Closed-form bounds for a benzenoid C₃₄H₂₀ hydrocarbon of eight rings in the Hubbard model

The molecule is C₃₄H₂₀, with the SMILES c1ccc2cc3c(ccc4c3ccc3ccc5cc6c(ccc7ccccc76)cc5c34)cc2c1. Its 34 carbons, numbered in that order, have one π orbital each, and the 41 bonds are 1–2–…–28, 29–30–31, 32–33–34, 1–34, 4–33, 6–11, 7–32, 10–31, 14–31, 17–30, 19–28, 20–29 and 23–28. The Hamiltonian is H = −t Σ hᵢⱼ + U Σ nᵢ↑nᵢ↓, where hᵢⱼ = Σσ (c†ᵢσ cⱼσ + h.c.) hops along a bond. Here t = 1 and U = 8, so energies are in units of t.

We bracket E₀, the lowest energy of this finite lattice model with 34 π electrons, from the bond graph and its spectrum. Working figures are rounded, while bounds come from interval arithmetic.

Bounds are rounded outwards (lower ones down, upper ones up), and working figures to the nearest. Gaps and percentages come from the printed bounds.

The graph is bipartite, with the 17 atoms 1, 3, 5, 7, 9, 11, 13, 15, 17, 19, 21, 23, 25, 27, 29, 31 and 33 on one sublattice and 17 on the other, so by Lieb's theorem the ground state has spin 0. Its adjacency matrix A has no zero eigenvalues, and the eigenvalues are ±x, where y = x² solves y¹⁷ − 41y¹⁶ + 758y¹⁵ − … − 1849 = 0. So x = 2.57781, 2.44940, 2.29600, 2.05567, 1.84058, 1.63348, 1.52227, 1.45510, 1.36536, 1.27158, 1.15724, 1.10282, 0.89356, 0.82692, 0.67181, 0.47317 and 0.41630. Dropping the repulsion gives E₀ ≥ −2Σx ≥ −48.019.

Langer and Mattis's bound splits H − 68 by spin, into two copies of Tσ + 2Σsᵢ(nᵢσ − ½), where Tσ is one spin's hopping and sᵢ = 2nᵢ,−σ − 1 = ±1 is conserved. With s the diagonal matrix of those signs, each is at least −½tr√(A² + 4 − 2(As + sA)). Changing sign on one sublattice reverses only the last term, so by concavity it can be dropped:
E₀ ≥ 68 − tr√(A² + 4) ≈ 68 − 2(3.2627 + 3.1622 + 3.0449 + 2.8681 + 2.7180 + 2.5823 + 2.5134 + 2.4733 + 2.4216 + 2.3700 + 2.3107 + 2.2839 + 2.1905 + 2.1642 + 2.1098 + 2.0552 + 2.0429) = −17.1474, and the certified bound is E₀ ≥ −17.148.

Counting closed walks avoids the eigenvalues. From tr A² = 82, Jensen's inequality gives E₀ ≥ 68 − 34√(41/17 + 4) ≥ −18.093. The graph has 41 bonds, 62 two-bond paths, 94 three-bond paths, 14 three-armed stars and eight 6-cycles, so tr A⁴ = 2×41 + 4×62 = 330 and tr A⁶ = 2×41 + 12×62 + 6×94 + 12×14 + 12×8 = 1654. The Gauss rule with these moments of y = x² has nodes at the roots of 562y² − 3647y + 3341, 1.104 and 5.385, with weights 23.614 and 10.386. It can only overestimate √(y + 4), whose fourth derivative is negative, so E₀ ≥ −17.167, which recovers 98% of the 0.945 that Jensen lost.

For upper bounds, let the two spins fill the negative levels of −A with opposite staggered potentials ±Δ. At Δ = 3.7, with ω = √(x² + Δ²), each eigenvalue ±x contributes −x²/ω to the hopping energy and Δ/ω to the total staggered moment.

x | eigenvalues | ω | x²/ω | Δ/ω
2.57781 | 2 | 4.50945 | 1.47360 | 0.82050
2.44940 | 2 | 4.43729 | 1.35208 | 0.83384
2.29600 | 2 | 4.35449 | 1.21062 | 0.84970
2.05567 | 2 | 4.23270 | 0.99836 | 0.87415
1.84058 | 2 | 4.13252 | 0.81977 | 0.89534
1.63348 | 2 | 4.04453 | 0.65972 | 0.91482
1.52227 | 2 | 4.00091 | 0.57919 | 0.92479
1.45510 | 2 | 3.97584 | 0.53255 | 0.93062
1.36536 | 2 | 3.94388 | 0.47268 | 0.93816
1.27158 | 2 | 3.91241 | 0.41328 | 0.94571
1.15724 | 2 | 3.87675 | 0.34545 | 0.95441
1.10282 | 2 | 3.86086 | 0.31501 | 0.95834
0.89356 | 2 | 3.80637 | 0.20977 | 0.97205
0.82692 | 2 | 3.79128 | 0.18036 | 0.97592
0.67181 | 2 | 3.76050 | 0.12002 | 0.98391
0.47317 | 2 | 3.73013 | 0.06002 | 0.99192
0.41630 | 2 | 3.72335 | 0.04655 | 0.99373

The hopping energy is −19.57806, and the moment per atom is m = 0.926936. Each atom's double occupancy is (1 − mᵢ²)/4, and uneven moments only lower the total, so this spin-density wave's repulsion is at most 68(1 − m²) ≈ 9.57370, and E₀ ≤ −10.004. A self-consistent unrestricted determinant reaches −10.017, with |n↑ − n↓| = 0.94 (1, 2, 3, 5, 8, 9, 12, 13, 15, 16, 18, 21, 22, 24, 25, 26, 27, 29, 32, 34) and 0.91 (4, 6, 7, 10, 11, 14, 17, 19, 20, 23, 28, 30, 31, 33) on the atoms in brackets.

A product of singlets puts the six-electron ground state on the hexagons {1, 2, 3, 4, 33, 34}, {10, 11, 12, 13, 14, 31}, {17, 18, 19, 20, 29, 30} and {23, 24, 25, 26, 27, 28} (at most −2.0481 each) and the two-electron one on 5–6, 7–32, 8–9, 15–16 and 21–22 (4 − √20 = −0.47214 each). The other 12 bonds average to zero, so E₀ ≤ −10.553.

With the product of singlets, −17.148 ≤ E₀ ≤ −10.553, a gap of 62% of that state's binding energy from separate atoms. Redoing the closed-form constructions at other U, with Δ retuned (to 0, the free determinant, for U ≤ 2), gives:

U | E₀ ≥ | ≤ spin-density wave | ≤ product of singlets | gap to the best of these
0.5 | −44.014 | −43.768 | −37.928 | 0.56%
1 | −40.480 | −39.518 | −34.212 | 2.4%
2 | −34.613 | −31.018 | −27.817 | 12%
4 | −26.318 | −18.767 | −18.816 | 40%
16 | −9.689 | −5.092 | −5.472 | 77%